Two fermions and an impurity in a one-dimensional trap

Two identical fermions A of mass 4 and an atom B of mass 1 move on a continuous line, each in a harmonic trap with ħ = ω = 1. Pairs repel by gδ(x − x′), with g(AB) = 0.5. E is the lowest level of even parity of the internal motion, without the centre of mass's ½.

Bounds are rounded outwards (lower ones down, upper ones up). Gaps come from the printed numbers.

In mass-scaled coordinates this is a plane oscillator, where a pair of reduced mass μ makes a δ line of strength γ = g√μ: 0.5√(4/5) = 0.44721 for AB. Each ordering fills a wedge of angle φ, with cos²φ = 2 × (4/5)/4² = 1/10 (71.565°) for AAB and cos²φ = (4/5) × (4/5)/1² = 16/25 (36.870°) for ABA. Free levels are 3, 5, 5, 7, 7, 7, 9, 9, …, and hard cores on all three pairs give 1 + 180°/71.565° in AAB, so 3 ≤ E ≤ 3.516.

In the free state with (1, 1) quanta along and across AA, √π V = 2 × 0.44721 × 27/100 ≈ 0.241, so first order estimates 3 + 0.241/√π = 3.136.

Weinstein weakens each line by letting it act on only n Hermite modes. With G their free resolvent, each negative eigenvalue of 1/γ + G(ε) is a level lifted above ε. Take ε = 3.04 and the mode exp(−x²/2), which leaves 2.54 for the motion across. On one line G = Γ(−1.02)/2Γ(−0.52) = −6.9893. Between lines √π G = Σⱼ C(2j, j) 4⁻ʲ cos²ʲφ/(2j + 1 − ε):
AB and the other AB: −1/2.04 − (8/25)/0.04 + (96/625)/1.96 + (256/3125)/3.96 + 0.0459/5.96 + …, so the whole series gives G = −4.7262.
On the normalized difference of the AB modes, 1/γ + G = 2.2361 − 6.9893 + 4.7262 ≈ −0.027. Of one free level under 3.04, none can stay, so E ≥ 3.04. At 3.09, 1.386 lifts zero of one, too few.

Rayleigh–Ritz with polynomials in each wedge's polar coordinates gives upper bounds. Gaps are relative to the shift from 3, about 0.110.
n | trial functions | lower | upper | gap | time
1 | hard cores | 3.04 | 3.52 | 436% | 40 ms
2 | 10 | 3.1102 | 3.1155 | 4.8% | 50 ms
4 | 36 | 3.1102724 | 3.1102777 | 0.0048% | 60 ms
8 | 78 | 3.11027374 | 3.11027385 | 0.00010% | 80 ms
So 3.11027374 ≤ E ≤ 3.11027385.

The same methods enclose the other low levels of this symmetry.
level | free | bounds (lower at n = 8) | all cores hard
second | 5 | [5.093316, 5.093317] | 3 + 180°/71.565° ≈ 5.515 in AAB
third | 5 | [5.230956, 5.230957] | 1 + 360°/71.565° ≈ 6.030 in AAB
fourth | 7 | [7.082502, 7.082504] | 5 + 180°/71.565° ≈ 7.515 in AAB
fifth | 7 | [7.172321, 7.172323] | 3 + 360°/71.565° ≈ 8.030 in AAB
sixth | 7 | [7.255698, 7.255700] | 1 + 540°/71.565° ≈ 8.546 in AAB

Scaling all couplings:
g(AB) | lower at n = 16 | upper
0.05 | 3.0133190 | 3.0133191
0.25 | 3.0610293 | 3.0610294
1 | 3.1840495 | 3.1840496
5 | 3.3845062 | 3.3845070